Be³⁺ in a 120° wedge of a ball with a harmonic potential: local-energy bounds

In atomic units, H = −½∇² − 4/r + ½r² acts in the 3D continuum region r < 1.5, 0 < φ < 2π/3, with ψ = 0 at r = 1.5 and ψ = 0 on the flat part of the boundary. The wave function is regular at r = 0. Bound E, the second level with the angular factor (sin θ)^(3/2) sin(3φ/2), from both sides. Levels are counted within that sector.

Bounds, including intermediate ones, are rounded outwards (lower ones down, upper ones up). Gaps and shortfalls come from the printed numbers.

The term ½r² is at least 0. Removing the wall at r = 1.5 lowers every level, to the Coulomb level n = 3/2 + 2 = 7/2, so E ≥ −4²/(2·3.5²) ≥ −0.6531. A share 0.29 of the kinetic energy holds −4/r above its level n = 5/2, −1.28/0.29. The other 0.71 sees the empty cavity, whose second level exceeds 15.74, so E ≥ 0.71·15.74 − 1.28/0.29 ≥ 6.761. The tangent 4/r ≤ (39/32)/r² + 128/39 turns the empty cavity's Bessel order 2 into 5/4. That function's second positive zero exceeds 7.372, so E ≥ 7.372²/4.5 − 128/39 ≥ 8.794.

The angular factor is an eigenfunction of the angular Laplacian with eigenvalue −15/4. Put r = 1.5x and write the radial function as r^(3/2) f(x). On 0 < x < 1,
  Hf = [−16x f″ − 80f′ − (192 − 81x³)f]/(72x).
The boundary condition is f(1) = 0. Any such f with one simple node and a bounded local energy e = Hf/f is the second eigenfunction of H − e, with eigenvalue 0, so E lies between the extremes of e. The node is put at x = 4/7. For e to stay finite, f needs f′(0) = −(12/5)f(0) (the cusp), f″(1) = −5f′(1) and f″(4/7) = −(35/4)f′(4/7).

The simplest choice is f = 19120 − 45888x − 34255x² + 173555x³ − 158445x⁴ + 45913x⁵ = (1 − x)(4 − 7x)(4780 + 1673x − 12328x² + 6559x³). Then e = (1282288 − 785168x − 290716x² + 45171x³ − 332856x⁴ + 177093x⁵)/(114720 + 40152x − 295872x² + 157416x³), which is least at x = 1 and greatest at x = 0, so 5.83 ≤ E ≤ 11.18.

Degree 7 allows:
  f = (1 − x)(4 − 7x)(120 + 42x − 272x² + 34x³ + 157x⁴ − 63x⁵) = 480 − 1152x − 710x² + 3422x³ − 1650x⁴ − 1741x⁵ + 1792x⁶ − 441x⁷,
  f′ = −1152 − 1420x + 10266x² − 6600x³ − 8705x⁴ + 10752x⁵ − 3087x⁶,
  f″ = −1420 + 20532x − 19800x² − 34820x³ + 53760x⁴ − 18522x⁵,
  72x·Hf = 357504x − 1013472x² + 226656x³ + 1477008x⁴ − 1443558x⁵ + 476430x⁶ − 48978x⁷ − 141021x⁸ + 145152x⁹ − 35721x¹⁰,
  e = (29792 − 2528x − 40200x² + 16958x³ − 3312x⁴ + 918x⁵ + 4239x⁶ − 1701x⁷)/(2880 + 1008x − 6528x² + 816x³ + 3768x⁴ − 1512x⁵).
Expand both polynomials in x^j(1 − x)^(7 − j):
j | numerator | denominator | ratio
0 | 29792 | 2880 | 10.34
1 | 206016 | 21168 | 9.73
2 | 570264 | 60000 | 9.50
3 | 820758 | 84096 | 9.76
4 | 654680 | 62712 | 10.44
5 | 278442 | 25008 | 11.13
6 | 56347 | 5112 | 11.02
7 | 4166 | 432 | 9.64
The denominators are positive, so f has no other zero and e is a weighted mean of the ratios. Rows 2 and 5, rounded outwards, prove 9.50 ≤ E ≤ 11.14. Subdivision sharpens that to 9.64 ≤ E ≤ 10.71, with e least at x = 1.

The next level in the sector is Δ ≈ 13.5 higher. Polynomials that share a numerical solution's node, near x = 0.5641, are fitted to flatten e about its energy. Checked exactly, they give:
degree | lower | upper | gap/Δ | seconds
7 | 9.98 | 10.39 | 0.030 | 0.01
9 | 10.190 | 10.209 | 0.0014 | 0.02
11 | 10.19828 | 10.19883 | 4.1e-5 | 0.03
13 | 10.198530 | 10.198543 | 9.6e-7 | 0.05

At E ≈ 10.1985 the eigenfunction's series begins 1 − 2.4x − 1.42x² + 6.06x³ − 0.0710x⁴ − 6.43x⁵, and f/480 begins 1 − 2.4x − 1.48x² + 7.13x³ − 3.44x⁴ − 3.63x⁵. The printed f of degree 7 has ⟨r⟩ ≈ 0.8207, against 0.8265 for the eigenfunction (both uncertified). Its bounds are 0.079 Δ apart, while its mean energy is only 3.6e-4 Δ below E (from unrounded values). With the node held at 4/7, the fit of degree 13 gives only 9.74 ≤ E ≤ 10.73, a gap of 0.073 Δ. The comparison bounds fall short of the best upper bound by 0.80 Δ (free atom), 0.25 Δ (shared kinetic energy) and 0.10 Δ (inverse-square tangent).

Local-energy bounds on the same level as the outer wall moves:
outer wall's r | lower | upper
1.05 | 23.902 | 23.903
1.35 | 13.172 | 13.173
1.5 | 10.198 | 10.199
1.95 | 5.387 | 5.388